Torsional levels of fluoro(chloromethyl)silane

Let φ be the Cl–C–Si–F dihedral angle of fluoro(chloromethyl)silane (SMILES F[SiH2]CCl). In cm⁻¹, on 2π-periodic functions,

H = −(d/dφ)F(d/dφ) + V, F = 1.12 + 0.22 cos φ + 0.13 cos 2φ + 0.05 cos 3φ,
V = 700 + 290 cos φ + 40 cos 2φ + 435 cos 3φ − 5 cos 4φ + 10 cos 5φ.

V was fitted to MP2/def2-TZVP energies along a relaxed scan (rms error 5 cm⁻¹), and F to the inverse reduced moment of inertia; the rounded numbers define H. Let E₀ < E₁ < … be the levels whose states are even in φ. Bound the ground level E₀ and the spacings above it, and find what they prove about the shape of fluoro(chloromethyl)silane. All claims are about this model, not about experiment.

Bounds, including derived ones, the tabulated min U and any figure marked "at least", are rounded outwards (lower ones down, upper ones up). Percentages come from the printed numbers.

Between 0° and 180°, V peaks at 0° (1470.0) and 118° (969.5). The well at 65° has V = 385.658 and V″ = 3561.30, so its harmonic quantum is √(2·1.08342·3561.30) = 87.845 and its harmonic ground level 429.581. The well at 180° has V = 0.000 and V″ = 4375.00, so its harmonic quantum is √(2·0.980000·4375.00) = 92.601 and its harmonic ground level 46.301.

For any S(φ), Barta's inequality with exp S gives E₀ ≥ min U, where U = V − (FS′)′ − FS′². A cosine series S makes U a polynomial in cos φ, whose minimum is checked by Sturm's theorem.

S = −20 cos φ gives U ≈ 489.0 + 251.9 cos φ + 234.6 cos 2φ + 443.1 cos 3φ + 6.0 cos 4φ + 15.0 cos 5φ, with the minima 24.0 at 68° and 19.6 at 180°.

S = −20.1821 cos φ + 6.62571 cos 2φ gives a U with the minima 45.75126 at 170° and 45.75124 at 180°.

S = −25.19254 cos φ + 4.61879 cos 2φ − 0.335327 cos 3φ gives a U with the minima 45.75214 at 80°, 45.75195 at 170° and 45.75193 at 180°.

cosines in S | best min U found | distance to the upper bound 45.753168, relative to the zero-point energy 45.8 | time
1 | 19.6 | 57% | 70 ms
2 | 45.7512 | 0.0043% | 100 ms
3 | 45.7519 | 0.0028% | 200 ms
4 | 45.753165 | 6.6×10⁻⁶% | 300 ms

Excited levels need another argument. Keep cos mφ for m ≤ M. Within the omitted waves H ≥ 0.98m², and only the first 5 of them couple back, so a finite matrix bounds every level from below. That floor passes E₃ only from m ≈ √(429.2/0.98) = 20.9. The upper ends are Ritz values, and the results after this table use M = 42. Rows that would repeat the one above are left out.

M | E₀ | E₃ | time
6 | [−102, 94] | [97, 695] | 6 ms
12 | [3, 50] | [168, 524] | 10 ms
18 | [45.52, 45.85] | [308, 430] | 10 ms
24 | [45.7524, 45.7538] | [429.1699, 429.1717] | 20 ms
30 | [45.753166, 45.753169] | [429.171515, 429.171516] | 30 ms
36 | [45.753167, 45.753168] | [429.171515, 429.171516] | 30 ms

In this table Barta's bound with 4 cosines is passed at M = 30. The lowest harmonic level, 46.301, is too high by at least 0.54.

With E₁ in [223.7874, 223.7875], the spacing E₁ − E₀ is 178.03 to 178.04. The same truncation works in the other sector, where the bounds are subtracted before rounding. Among sin mφ, the lowest level is 90.236 to 90.237 above E₀. E₀ is about 923.7 below the lowest peak, at 118°.

Which levels belong to the well at 65°? A Ritz vector's residual, over the certified distance to the neighbouring levels, bounds the error in any probability (Davis–Kahan), here by 0.0002. The weights from 0° to 118°, with its symmetric images, are:

level | energy | weight
E₀ | [45.753167, 45.753168] | ≤ 0.001
E₁ | [223.7874, 223.7875] | ≤ 0.001
E₂ | [391.6225, 391.6226] | ≤ 0.001
E₃ | [429.171515, 429.171516] | ≥ 0.999

So E₃ is the first of these levels to lie mostly in that range, and it is below the well's rim, 969.5. That conformer of fluoro(chloromethyl)silane is 383.41 to 383.42 cm⁻¹ above the ground level. Against the well at 180°, the minima alone would say 385.66, and the harmonic levels 383.28.

Gaps and ratios use the printed bounds unless stated. Intermediate decimals and uncertified values are each rounded from full precision, but the harmonic levels and the differences between wells use the printed ones.